He₂³⁺ at a bond length of 2 in a trap, lowest πu state: finding a lower bound with a short, complete proof

An electron moves around two fixed nuclei on the z axis: A, of charge 2, at z = −1, and B, of charge 2, at z = 1. Its distances are a from A, b from B and r from the origin. A harmonic trap of frequency 0.5 is centred on the origin. E is the lowest level with angular momentum 1 about the z axis. In atomic units, without the constant Coulomb energy between A and B,
  H = −∇²/2 + V, with V = −2/a − 2/b + r²/8.
A large variational calculation gives a computed E, which guides the searches but is not used in the proofs. The task is to prove a lower bound without a basis set, and to find an upper bound.

Use the prolate spheroidal coordinates λ = (a + b)/2 and μ = (a − b)/2, and let p = λ² − μ², so that λ ≥ 1, −1 ≤ μ ≤ 1 and V = (−1 + λ² + μ²)/8 − 4λ/p. The lowest state is unique and has no nodes beyond those that its symmetry forces, so it is χ times a function of λ and μ that is even in μ, where χ = x + iy. As ∇²χ = 0, ∇²(χf) = χΔf, where Δf = ∇²f + 2∇χ·∇f/χ. Then
  |∇λ|² = (λ² − 1)/p, |∇μ|² = (1 − μ²)/p, ∇λ·∇μ = 0, Δλ = 4λ/p, Δμ = −4μ/p.

The local energy of φ = χ exp(−S) is
  W = Hφ/φ = V + ΔS/2 − |∇S|²/2.
For any state ψ of this form, integration by parts gives ⟨ψ|H − W|ψ⟩ = ∫|∇ψ − ψ∇φ/φ|²/2 ≥ 0, so E ≥ inf W (Barta's inequality). Here S must be finite inside the region. It may have cusps, but no kink across a surface, which would add a delta function to W. To be checked by hand, the proof must be short, so allow at most 25 terms in the numerator of W minus a constant, as one fraction in λ and μ. Limits are for ε → 0⁺. Proved bounds are rounded outwards.

A beam search adds simple terms to S one at a time, within that limit, with constants sized from the variational calculation. At each step it keeps up to three forms of S, judged by their gap to the computed E and the length of the numerator, and in all it tries about 160. The steps below retrace the start of the winning form, and show in hindsight that all but the last fall short of the final bound. Each new term is compared with others that are picked afterwards, from those that do clearly worse, or from the best few of those that are too long for the search.

Start with S = αλ, for which
  W = −α²(λ² − 1)/(2p) + (−1 + λ² + μ²)/8 + 2(α − 2)λ/p.
A search over simple configurations finds a few that bound inf W from above.
  At λ = 1 + ε, μ = 1 (at B), εW tends to C₁ = α − 2, which must not be negative.
  At λ = 2, μ = 1 (on the axis, 1.0 from B), W is W₁ = −α²/2 + 4α/3 − 13/6.
So inf W ≤ W₁ + 2C₁/3 = −α²/2 + 2α − 7/2 = −3/2 − (α − 2)²/2. Whatever the coefficients, that is at most −1.5.

Some candidates for a term βf, with all the coefficients optimized (computed):
  f | terms in the numerator | best β | inf W
  μ²/(0.5 + μ²) | 22 | −0.49 | −1.41
  1/(3 + λ + μ) + 1/(3 + λ − μ) | 48 | −14 | −1.36
  μ² | 6 | −0.23 | −1.14
Another candidate within the limit, ln(5 + λ² − μ²), does better at this step. But the winning form has f = μ², for which Δf = 2(1 − 5μ²)/p, so that S = αλ + βμ² and
  W = β(1 − μ²)/p − α²(λ² − 1)/(2p) + (−1 + λ² + μ²)/8 + 2(α − 2)λ/p − 4βμ²/p − 2β²μ²(1 − μ²)/p.
A search over simple configurations finds a few that bound inf W from above.
  At λ = 2, μ = 0.5 (1.5 from B), W is W₁ = −2α²/5 − β²/10 + 16α/15 − β/15 − 829/480.
  At λ = 1.5, μ = 0 (in the midplane), W is W₂ = −5α²/18 + 4α/3 + 4β/9 − 241/96.
  At λ = 2, μ = 1 (on the axis, 1.0 from B), W is W₃ = −α²/2 + 4α/3 − 4β/3 − 13/6.
So inf W ≤ W₁/5 + 3W₂/5 + W₃/5 = −26α²/75 − β²/50 + 32α/25 − β/75 − 457/200 = −25769/23400 − 2(13α − 24)²/975 − (3β + 1)²/450. Whatever the coefficients, that is at most −1.101.

Some candidates for a term γf, with all the coefficients optimized (computed):
  f | terms in the numerator | best γ | inf W
  1/(3 + λ + μ) + 1/(3 + λ − μ) | 49 | 2.9 | −1.101
  μ⁴/λ² | 15 | no gain (meaning under about 1% of what is left to gain)
  λ² | 7 | 0.17 | −1.018
  ln(3 + λ) | 13 | −6.5 | −1.038
  ln(λ² + μ²) | 19 | −0.20 | −1.104
  1/λ | 10 | 0.37 | −1.088
The winning form has f = λ², for which Δf = 2(5λ² − 1)/p, so that S = αλ + βμ² + γλ².
The winning form has one more term, μ⁶, which raises inf W to about −1.0160 (computed). But no short proof is found beyond this step, so stop here.
This step's optimum has α ≈ 1.25, β ≈ −0.204 and γ ≈ 0.172, and gives inf W ≈ −1.0176. To leave room to round the coefficients, aim for E ≥ −1.018. No short proof of that is found, so settle for E ≥ −1.019.

Round the coefficients to fractions one at a time, optimizing the rest again. Repeat with larger denominators, and keep the shortest proof found. With S = 1.25λ − 0.205μ² + 0.1725λ²,
  p(V + 1.019) = −4λ + 0.894λ² + 0.125λ⁴ − 0.894μ² − 0.125μ⁴
  pΔS/2 = −0.1725 + 2.5λ + 0.8625λ² + 1.025μ² − 0.205
  p|∇S|²/2 = 0.5(1.25 + 0.345λ)²(λ² − 1) + 0.08405μ²(1 − μ²)
The variables separate, as p(W + 1.019) = F + G with
  F = 0.60875 − 1.06875λ + 1.0347625λ² − 0.43125λ³ + 0.0654875λ⁴
  G = −0.205 + 0.04695μ² − 0.04095μ⁴
Numerically, F is lowest near λ = 1.16, at 0.2068, and G near μ = 0.00, at −0.2050. As p > 0, it is enough to prove F ≥ 0.206 and G ≥ −0.206.
Clearing the denominators of F,
  N = 80000(F − 0.206) = 32220 − 85500λ + 82781λ² − 34500λ³ + 5239λ⁴
Put λ = 1 + v, with v ≥ 0. Then
  N = 240 − 2482v + 10715v² − 13544v³ + 5239v⁴
    Its terms come closest to cancelling near v = 1.1, so try simple squares, including some that are small there, and choose among them by linear programming:
    = (12 − 64v + 45v²)² + 95(1 − 5v + 4v²)² + 133v²(6 − 5v)²/2 + 1 + 4v + 10v² + 6v³ + 63v⁴/2
Clearing the denominators of G,
  M = 20000(0.206 + G) = 20 + 939μ² − 819μ⁴
Using the symmetry, take 0 ≤ μ ≤ 1. Then rounding each coefficient down gives M ≥ 10R, where
  R = 2 + 93μ² − 82μ⁴ = 82μ²(1 − μ²) + 2 + 11μ²
In the final forms, every term is a product of squares and of factors that are nonnegative in the allowed ranges, so W ≥ −1.019 everywhere, and E ≥ −1.019.

For an upper bound, try ψ = χP exp(−S), with S = αλ and P a polynomial. With the parameters optimized (computed), a constant polynomial gives −0.99813.
For one more term in it, eight candidates are tried. The best, and a few of those that do clearly worse, would give:
  μ⁴: −1.00093
  λ²μ²: −0.99909
  λ³: −1.00980
  λ²: −1.00959
Keep λ³.
The other seven are tried for the next term, and are listed in the same way:
  μ⁴: −1.01181
  λ²μ²: −1.01346
  λ²: −1.00996
  μ²: −1.01237
Keep λ²μ².

Take S = 13λ/4 and P = 8 + 7λ³ + 3λ²μ². By the variational principle E ≤ ⟨WP² + |∇P|²/2⟩/⟨P²⟩, where ⟨X⟩ is the mean of X with weight |χ|² exp(−2S). Here
  W = V + ΔS/2 − |∇S|²/2 = 169/(32p) − 1/8 + 5λ/(2p) − 169λ²/(32p) + λ²/8 + μ²/8
  P² = 64 + 112λ³ + 48λ²μ² + 49λ⁶ + 42λ⁵μ² + 9λ⁴μ⁴
  |∇P|²/2 = −9(49λ⁴ + 28λ³μ² − 49λ⁶ − 4λ⁴μ² + 4λ²μ⁴ − 28λ⁵μ²)/(2p)
The volume element times |χ|² is proportional to (1 − μ²)(λ² − 1)(λ² − μ²), with μ from 0 to 1 and λ from 1 to ∞. Every integrand is then a polynomial times exp(−kλ), and the integrals Aₙ of λⁿ exp(−kλ) obey Aₙ = A₀ + nAₙ₋₁/k.
With the exact means, ⟨P²⟩ ≈ 1323.687 and ⟨WP² + |∇P|²/2⟩ ≈ −1341.435, which proves E ≤ −1.01340.

Together, −1.019 ≤ E ≤ −1.01340, a window of 0.0056.